Extended Bose–Hubbard model on the cross-linked ladder at fixed chemical potential: moment bootstrap

Each site of the infinite cross-linked ladder (two legs, with both diagonals in every square) holds any number of bosons, n = b†b. A site has 2 leg bonds, 1 rung bond and 2 diagonal bonds.
H = −Σ_leg (b_i†b_j + h.c.) − 2 Σ_rung (b_i†b_j + h.c.) − Σ_diagonal (b_i†b_j + h.c.) + Σ_leg n_i n_j + 2 Σ_rung n_i n_j + Σ_diagonal n_i n_j + 3 Σ n_i(n_i − 1) − 9 Σ n_i.
Bound e, the lowest energy per site over all particle numbers.

Bounds and proved ranges are rounded outwards (lower ends down, upper ends up). Gaps come from the rounded bounds.

For a first lower bound, dropping (b_i − b_j)†(b_i − b_j) ≥ 0 and n_i n_j ≥ 0 from every bond leaves 3n(n − 1) − 15n on each site. For n = 0, 1, 2, … this convex function starts 0, −15, −24, −27, −24, −15, so e ≥ −27.

Trial states give the upper bounds −10.564 from a mean-field product with ⟨n⟩ = 1.37 and |⟨b⟩| = 1.12; −10.892 from a product of clusters of 4 sites; −10.986, −11.082, −11.107 and −11.108 from matrix-product states of bond dimension 2, 4, 8 and 12.

The bootstrap works with the moments of a large periodic lattice's ground state, which stays a ground state when averaged over the space group, complex conjugation and the global phase. Let 1 be a neighbour of site 0 across a leg bond, 2 be a neighbour across a rung bond and 3 be a neighbour across a diagonal bond, and average over the choices. Then
e = −9⟨n⟩ + 3⟨b†²b²⟩ − 2⟨b₀†b₁⟩ − 2⟨b₀†b₂⟩ − 2⟨b₀†b₃⟩ + ⟨n₀n₁⟩ + ⟨n₀n₂⟩ + ⟨n₀n₃⟩.
Minimizing this under constraints that the ground state obeys gives a lower bound. For any operators O, the matrix ⟨O†O′⟩ is positive (positivity), and ⟨[H, O]⟩ = 0 (stationarity). As no O can lower the energy, the matrix G(O, O′) = ½⟨O†[H, O′] + O′†[H, O]⟩ is positive too (stability). For example,
G(b, b) = 9⟨n⟩ − 6⟨b†²b²⟩ + 2⟨b₀†b₁⟩ + 2⟨b₀†b₂⟩ + 2⟨b₀†b₃⟩ − 2⟨n₀n₁⟩ − 2⟨n₀n₂⟩ − 2⟨n₀n₃⟩
G(b†, b†) = −9 + 9⟨n⟩ + 6⟨b†²b²⟩ − 2⟨b₀†b₁⟩ − 2⟨b₀†b₂⟩ − 2⟨b₀†b₃⟩ + 2⟨n₀n₁⟩ + 2⟨n₀n₂⟩ + 2⟨n₀n₃⟩
G(n, n) = 2⟨b₀†b₁⟩ + 2⟨b₀†b₂⟩ + 2⟨b₀†b₃⟩
G(b², b²) = 12⟨b†²b²⟩ − 12⟨b†³b³⟩ + 4⟨b₀†²b₀b₁⟩ + 4⟨b₀†²b₀b₂⟩ + 4⟨b₀†²b₀b₃⟩ − 4⟨b₀†²b₁†b₀²b₁⟩ − 4⟨b₀†²b₂†b₀²b₂⟩ − 4⟨b₀†²b₃†b₀²b₃⟩
G(b†b², b†b²) = 3⟨b†²b²⟩ − 9⟨b†³b³⟩ − 6⟨b†⁴b⁴⟩ + 4⟨b₀†²b₀b₁⟩ + 4⟨b₀†²b₀b₂⟩ + 4⟨b₀†²b₀b₃⟩ − 2⟨b₀†²b₁†b₀²b₁⟩ − 2⟨b₀†²b₂†b₀²b₂⟩ − 2⟨b₀†²b₃†b₀²b₃⟩ + 2⟨b₀†³b₀²b₁⟩ + 2⟨b₀†³b₀²b₂⟩ + 2⟨b₀†³b₀²b₃⟩ − 2⟨b₀†³b₁†b₀³b₁⟩ − 2⟨b₀†³b₂†b₀³b₂⟩ − 2⟨b₀†³b₃†b₀³b₃⟩
G(b†², b†²) = −24 + 48⟨n⟩ + 60⟨b†²b²⟩ + 12⟨b†³b³⟩ − 8⟨b₀†b₁⟩ − 8⟨b₀†b₂⟩ − 8⟨b₀†b₃⟩ + 16⟨n₀n₁⟩ + 16⟨n₀n₂⟩ + 16⟨n₀n₃⟩ − 4⟨b₀†²b₀b₁⟩ − 4⟨b₀†²b₀b₂⟩ − 4⟨b₀†²b₀b₃⟩ + 4⟨b₀†²b₁†b₀²b₁⟩ + 4⟨b₀†²b₂†b₀²b₂⟩ + 4⟨b₀†²b₃†b₀²b₃⟩
G(b, b†b²) = 3⟨b†²b²⟩ − 6⟨b†³b³⟩ + 2⟨b₀†²b₀b₁⟩ + 2⟨b₀†²b₀b₂⟩ + 2⟨b₀†²b₀b₃⟩ − 2⟨b₀†²b₁†b₀²b₁⟩ − 2⟨b₀†²b₂†b₀²b₂⟩ − 2⟨b₀†²b₃†b₀²b₃⟩

The first rung is positivity for the operators 1, b₀², b₀³, and b, b† and n on site 0 and its 5 neighbours. Later rungs add stationarity and stability, which grow with the moments in use, and these groups of operators with their adjoints (not counting any that the first rung has):
hops (10 operators): b_i†b_j, n_j on bonds at site 0
far (48 operators): b within seven steps
cubics (52 operators): b_i, n_i b_i, n_i b_j, b_i†b_j² on the hops' bonds
pairs (21 operators): b_i², b_i b_j there
quartics (31 operators): b_i†²b_i², b_i†²b_i b_j, n_i n_j there
integers: ⟨O†(n₀ − m)(n₀ − m − 1)O′⟩ is positive, for m = 0…3 and O of degree 2 or less
Each dual certificate is checked in interval arithmetic. Its residual is controlled by a priori bounds ⟨b†ᵏbᵏ⟩ ≤ 3.5, 8.8, 20, 36, … for k = 1, 2, …, which follow from G(bᵏ, bᵏ) ≥ 0.

Each row keeps the earlier constraints. Where there was a choice, the first column shows the gap that each candidate would leave, and the best was taken. Gaps to −11.108 are relative to the size of the best trial state's hopping energy, which is 7.82.
gap if added | added | moments | largest matrix | e ≥ | gap | seconds (other candidates excluded)
– | first rung | 13 | 7 | −13.501 | 31% | 0.02
– | stationarity and stability | 36 | 7 | −13.501 | 31% | 0.03
hops 5.4%, far 31%, cubics 8.4%, pairs 31%, quartics 27%, integers 24% | hops | 179 | 17 | −11.534 | 5.4% | 0.09
far 5.4%, cubics 3.7%, pairs 4.0%, quartics 3.4%, integers 5.4% | quartics | 436 | 48 | −11.376 | 3.4% | 0.4
far 3.4%, cubics 3.1%, pairs 3.4%, integers 3.4% | cubics | 1143 | 48 | −11.353 | 3.1% | 3
far 1.7%, pairs 3.1%, integers 3.1% | far | 2857 | 56 | −11.243 | 1.7% | 21
pairs 1.7%, integers 1.7% | pairs | 2857 | 56 | −11.242 | 1.7% | 24
– | integers | 2857 | 56 | −11.239 | 1.7% | 34
The last rung has 218 stationarity equations. Its gap is 4.1% without stability, 3.4% without cubics, 3.1% without far, 2.9% without hops, 2.6% without quartics, 1.8% without stationarity and still 1.7% without pairs or without integers.

Some optimal moments of the first and last rungs follow. They are uncertified, and quantities at an optimum use their unrounded values. Extremizing a moment on the last rung, with the energy held below the best trial state's, proves a range for it. A dash marks a first-rung moment that isn't in e, or a range that wasn't calculated.
moment | first rung | last rung | proved range
⟨n⟩ | 1.50 | 1.40 | 1.33 to 1.47
⟨b†²b²⟩ | 0.75 | 1.26 | 1.11 to 1.43
⟨b₀†b₁⟩ | 1.50 | 1.29 | 1.18 to 1.35
⟨b₀†b₂⟩ | 1.500 | 1.345 | –
⟨b₀†b₃⟩ | 1.500 | 1.291 | –
⟨n₀n₁⟩ | 2.250 | 1.834 | –
⟨b†³b³⟩ | – | 0.704 | –
At the last optimum, G(b, b†b²)² ≤ G(b, b) G(b†b², b†b²) reads 0.667² ≤ 2.06 × 5.75. The density is strictly between 1 and 2, which excludes a Mott insulator of integer filling. In all, −11.239 ≤ e ≤ −11.108. Fitted to the last rung's moments, the operator A ≈ b₀ + 0.28n₀b₀ − 0.028 Σ_leg b_j − 0.93 Σ_rung b_j − 0.028 Σ_diagonal b_j + 0.0056n₀ Σ_leg b_j − 0.013n₀ Σ_rung b_j + 0.0056n₀ Σ_diagonal b_j − 0.0024 Σ_leg n_j b_j − 0.25 Σ_rung n_j b_j − 0.0024 Σ_diagonal n_j b_j has ⟨A†A⟩ = 0.00069 before rounding, against 1.4 for its first term alone, so its square is a nearly tight constraint.

With stationarity, stability, hops, quartics and cubics added, at other chemical potentials:
coefficient of Σ n | e ≥ | trial state's e | ⟨n⟩
−6 | −7.53 | −7.30 | 1.03 to 1.24
−15/2 | −9.35 | −9.10 | 1.16 to 1.37
−21/2 | −13.56 | −13.29 | 1.42 to 1.62
−12 | −15.95 | −15.68 | 1.55 to 1.75